Second-order bounds on the dipole moment μ_z of InF

InF has a bond of 2.01 Å, with z pointing from In to F. Ĥ is the Coulomb Hamiltonian of 10 electrons (20 more are frozen) in 8 orbitals: 5σ² 6σ² 3π⁴ 7σ² of Hartree–Fock (RHF) in def2-TZVP (whose core potential replaces a further 28 electrons, not counted in the labels), and the span of their 3 most occupied MP2 natural virtuals. Its rounded integrals define a finite-basis problem, not the continuum one. Energies are in Eh, with totals counted from E(RHF) = −288.756 Eh. The Fock levels are 5σ −1.019, 6σ −0.574, 3π −0.535, 7σ −0.353, 4π 0.727 and 8σ 0.807. Percentages are uncertified weights of vectors in excitations i → a of the RHF determinant (only the largest are listed).

ψ is the lowest of 328 ¹A₁ states (in C₂v), and A is the dipole moment μ_z, Σqz over all charges q, about the centre of nuclear charge (in D). Operators are projected on these states. Enclose ⟨A⟩ in ψ with a width quadratic in the error of the trial states φ: the normalized Møller–Plesset wavefunctions through a given order. A sharp floor under the second level may be used. Bounds are rounded outwards. Widths are taken from the printed bounds; other table entries, intermediate steps and diagnostics use unrounded values.

As exceptions, shares of the width and ratios quoted in the text come from the printed numbers. The bound s on the sine of φ's angle to ψ is rounded up.

The one-electron matrix of A has the rounded eigenvalues −8.3, −8.08 (×2), −4.31, −4.24 (×2), 1.47, 4.53, and the frozen electrons add 33.77. Filling the unrounded ones from either end with 5 pairs gives A₋ = −32.3 ≤ A ≤ A₊ = 20.2. The second ¹A₁ level (97% 3π → 4π), rounded down, is β = 0.731. A verified Cholesky factorization of Ĥ − β plus a rank-one term proves that only ψ lies below it (this step needs the whole matrix, and is not timed below). Let E and a be the means in φ, r = (Ĥ − E)φ, σ = ‖r‖ and f = (A − a)φ. By Temple and Eckart, the sine of φ's angle to ψ is at most s = σ/√(σ² + (β − E)²).

For x ⊥ φ, subtracting [Ĥ, |x⟩⟨φ| − |φ⟩⟨x|] from A leaves ⟨A⟩ unchanged since ψ is an eigenstate (the hypervirial theorem). In φ, the mean becomes a′ = a − 2⟨r, x⟩ and the spread ρ = ‖f − Kx‖, where K is Ĥ − E projected off φ. Splitting ψ along and across φ then puts ⟨A⟩ between a′ ∓ 2sρ + s²(A∓ − a′ ∓ 2σ‖x‖), and solving Kx ≈ f removes the term linear in s.

Order 3 has E = −0.0843 and σ = 0.05397, so s = 0.05397/√(0.05397² + 0.8153²) ≈ 0.0661. It has a = −3.187, ‖f‖ = 4.220 and ⟨r, f⟩ = 0.00219. On f, K has mean 1.1622 and root mean square 1.2631, so the best multiple is x = (1.1622/1.2631²) f = 0.728 f, with ρ = 4.220×√(1 − (1.1622/1.2631)²) ≈ 1.65. With x minimizing ρ among m vectors f, Kf, …:
m | ms | ρ | ‖x‖ | a′ | 2sρ | lower | upper
0 | – | 4.22 | 0 | −3.187 | 0.558 | −3.9 | −2.5
1 | 0.4 | 1.65 | 3.07 | −3.190 | 0.218 | −3.54 | −2.86
2 | 2 | 0.998 | 3.62 | −3.169 | 0.132 | −3.43 | −2.93
4 | 3 | 0.272 | 4.06 | −3.173 | 0.0359 | −3.34 | −3.03
8 | 4 | 0.0126 | 4.13 | −3.175 | 0.00166 | −3.31 | −3.06
16 | 6 | 8.00×10⁻⁶ | 4.13 | −3.175 | 1.06×10⁻⁶ | −3.31 | −3.07

At m = 8 the bounds are −3.175 − 0.00166 − 0.00436×(29.13 + 0.45) and −3.175 + 0.00166 + 0.00436×(23.37 + 0.45). The two terms in ρ are then 1.3% of the width, against 80% at m = 0. The last x is 89% 7σ → 8σ, and its largest contributions to a′ − a are 0.025 (7σ → 8σ), 0.013 (3π → 4π) and −0.012 (6σ 3π → 4π 8σ).

Diagonalization gives −3.17322, from which these errors are counted. Each row uses the first m within 15% of its best width, and the last column divides its width by 0.229, the distance from RHF's −3.402 to the uncertified true −3.173 (A₋ or A₊ marks a bound no better than that):
φ | dimension | σ | s | error of a | of the last a′ | width at m = 0 | m used | lower | upper | relative width
RHF | 1 | 0.474 | 0.544 | −0.23 | −0.17 | 26 | 2 | −15 | 6 | 92
order 1 | 44 | 0.182 | 0.220 | −0.0095 | −0.018 | 6.3 | 4 | −4.8 | −1.8 | 13
order 2 | 251 | 0.0957 | 0.117 | 0.053 | −0.0046 | 2.7 | 8 | −3.59 | −2.84 | 3.3
order 3 | 328 | 0.0540 | 0.0661 | −0.014 | −0.0014 | 1.4 | 8 | −3.31 | −3.06 | 1.1
order 4 | 328 | 0.0303 | 0.0372 | 0.0094 | −0.00043 | 0.71 | 8 | −3.215 | −3.140 | 0.33
order 6 | 328 | 0.00879 | 0.0108 | 0.0024 | −3.5×10⁻⁵ | 0.20 | 8 | −3.1769 | −3.1703 | 0.029
order 8 | 328 | 0.00223 | 0.00274 | 0.00046 | −2.2×10⁻⁶ | 0.048 | 16 | −3.17345 | −3.17304 | 0.0018

From order 1 to order 8, s falls 80-fold, the plain width 130-fold and the corrected one 7300-fold. The RHF value, −3.402286, is first excluded by order 3, and order 8 proves that correlation in this space raises ⟨A⟩ by 0.22883 to 0.22925 D. ⟨A⟩ is negative, as order 1 is the first to prove, so that the F end is the negative one. Of the uncertified shift, 0.229, changes of occupation (chiefly 6σ −0.019, 3π −0.042, 7σ −0.005, 4π +0.043 and 8σ +0.024) supply 0.169. The other 0.060 is off-diagonal, A_pq times the density matrix, with its largest terms from 3π–4π (4×0.739×0.0162 ≈ 0.048), 6σ–7σ (2×2.82×0.00823 ≈ 0.046) and 7σ–8σ (2×2.75×(−0.00773) ≈ −0.043).

Changing In–F from 2.01 Å, with new orbitals, order 8 gives:
In–F | RHF | range | s | m | ρ | a′ | lower | upper
1.70 Å | −1.08 | [−25.3, 22.4] | 0.0019 | 16 | 3.4×10⁻⁶ | −0.88150 | −0.88159 | −0.88141
2.40 Å | −6.35 | [−44.5, 16.6] | 0.0032 | 16 | 1.2×10⁻⁵ | −6.06648 | −6.06688 | −6.06625
2.70 Å | −8.53 | [−53.9, 13.5] | 0.0027 | 16 | 2.7×10⁻⁵ | −8.20899 | −8.20930 | −8.20883
3.20 Å | −11.93 | [−69.4, 7.6] | 0.0011 | 16 | 5.8×10⁻⁵ | −11.605296 | −11.605361 | −11.605275

So ⟨A⟩ falls at each step from 1.70 Å to 3.20 Å.